A particle in a wavy disc with the harmonics 1, 4 and 6

A hard wall follows (1.5ρ cos t, ρ sin t), with ρ = 1 + 0.4 cos t − 0.05 cos 4t − 0.02 cos 6t. Bound the lowest eigenvalue λ of the continuum −∇² inside.

Bounds, including those on the sums u and v, are rounded outwards (lower ones down, upper ones up). Percentages come from the printed bounds.

The area is 1.622175π, so Faber–Krahn gives λ ≥ 3.565. In polar coordinates, these two sums solve −∇²ψ = k²ψ exactly, for k = 1.92 and 1.98:

u = J₀(1.92r) + 0.86 J₁(1.92r) cos θ + 0.9 J₂(1.92r) cos 2θ + 0.4 J₃(1.92r) cos 3θ − 0.33 J₄(1.92r) cos 4θ + 0.67 J₅(1.92r) cos 5θ − 2.4 J₆(1.92r) cos 6θ
v = J₀(1.98r) + 1.1 J₁(1.98r) cos θ + 0.81 J₂(1.98r) cos 2θ + 0.74 J₃(1.98r) cos 3θ − 0.77 J₄(1.98r) cos 4θ + 1.1 J₅(1.98r) cos 5θ − 2.5 J₆(1.98r) cos 6θ

Along the part of the wall that symmetry doesn't repeat, with each term rounded to three decimals and left out if that gives zero:

t | r, θ | u on the wall | v on the wall
0° | 1.995, 0.0° | −0.403 + 0.363 + 0.168 − 0.084 + 0.076 − 0.096 = 0.024 | −0.400 − 0.052 + 0.305 + 0.317 − 0.211 + 0.139 − 0.116 = −0.018
15° | 2.004, 10.1° | −0.403 − 0.005 + 0.337 + 0.145 − 0.065 + 0.049 − 0.048 = 0.010 | −0.399 − 0.058 + 0.283 + 0.274 − 0.162 + 0.090 − 0.058 = −0.030
30° | 1.937, 21.1° | −0.400 + 0.037 + 0.284 + 0.074 − 0.008 − 0.018 + 0.049 = 0.018 | −0.403 − 0.001 + 0.242 + 0.141 − 0.020 − 0.033 + 0.059 = −0.015
45° | 1.699, 33.7° | −0.336 + 0.169 + 0.166 − 0.027 + 0.039 − 0.040 + 0.039 = 0.010 | −0.358 + 0.178 + 0.147 − 0.052 + 0.100 − 0.074 + 0.048 = −0.011
60° | 1.381, 49.1° | −0.120 + 0.257 − 0.060 − 0.082 + 0.028 − 0.007 − 0.006 = 0.010 | −0.157 + 0.311 − 0.055 − 0.162 + 0.073 − 0.013 − 0.007 = −0.010
75° | 1.123, 68.1° | 0.135 + 0.180 − 0.251 − 0.056 − 0.001 + 0.006 − 0.003 = 0.010 | 0.098 + 0.227 − 0.234 − 0.112 − 0.002 + 0.012 − 0.004 = −0.015
90° | 0.970, 90.0° | 0.304 − 0.289 − 0.009 + 0.002 = 0.008 | 0.270 − 0.271 − 0.023 + 0.002 = −0.022
105° | 0.907, 111.9° | 0.374 − 0.186 − 0.190 + 0.033 − 0.002 − 0.001 = 0.028 | 0.342 − 0.239 − 0.178 + 0.066 − 0.001 − 0.004 − 0.001 = −0.015
120° | 0.922, 130.9° | 0.357 − 0.327 − 0.038 + 0.032 + 0.007 + 0.001 − 0.001 = 0.031 | 0.325 − 0.419 − 0.036 + 0.064 + 0.018 + 0.002 − 0.001 = −0.047
135° | 0.978, 146.3° | 0.295 − 0.416 + 0.112 + 0.008 + 0.006 + 0.003 + 0.002 = 0.010 | 0.261 − 0.531 + 0.105 + 0.017 + 0.016 + 0.007 + 0.002 = −0.123
150° | 0.972, 158.9° | 0.301 − 0.467 + 0.215 − 0.020 − 0.001 + 0.001 + 0.001 = 0.030 | 0.267 − 0.596 + 0.202 − 0.039 − 0.002 + 0.002 + 0.001 = −0.165
165° | 0.866, 169.9° | 0.419 − 0.487 + 0.230 − 0.028 − 0.004 − 0.001 = 0.129 | 0.389 − 0.627 + 0.217 − 0.056 − 0.011 − 0.002 − 0.001 = −0.091
180° | 0.795, 180.0° | 0.497 − 0.483 + 0.215 − 0.026 − 0.004 − 0.001 − 0.001 = 0.197 | 0.470 − 0.624 + 0.203 − 0.051 − 0.011 − 0.002 − 0.001 = −0.016

A fine grid with a bound on the second derivative proves u ≥ 0.0063 and v ≤ −0.0087 on the whole wall. As v(0) = 1, a nodal domain of v lies inside, so λ ≤ 1.98² = 3.9204. If u were negative somewhere inside, that nodal domain would have the level 1.92², and so by Faber–Krahn an area of at least 1.568π. For r ≤ 0.25, |Jₘ(x)| ≤ (x/2)ᵐ/m! gives u ≥ J₀(0.48) − 0.234 > 0. The remaining area 1.559675π is too small. So u is positive, and by Barta λ ≥ 1.92² = 3.6864. Linear programs for the coefficients, which must leave a margin for the gaps in the grid, give:

highest order | lower | upper | gap/upper | time
0 | 1.44 | none found | – | 0.2 s
1 | 2.38 | 6.15 | 61% | 0.4 s
2 | 3.53 | 4.44 | 20% | 0.6 s
4 | 3.68 | 3.91 | 5.9% | 0.7 s
7 | 3.72 | 3.87 | 3.9% | 1.1 s
11 | 3.768 | 3.828 | 1.6% | 1.5 s
17 | 3.770 | 3.826 | 1.5% | 2.1 s

The best lower bound, 3.770, beats Faber–Krahn by 5.8%.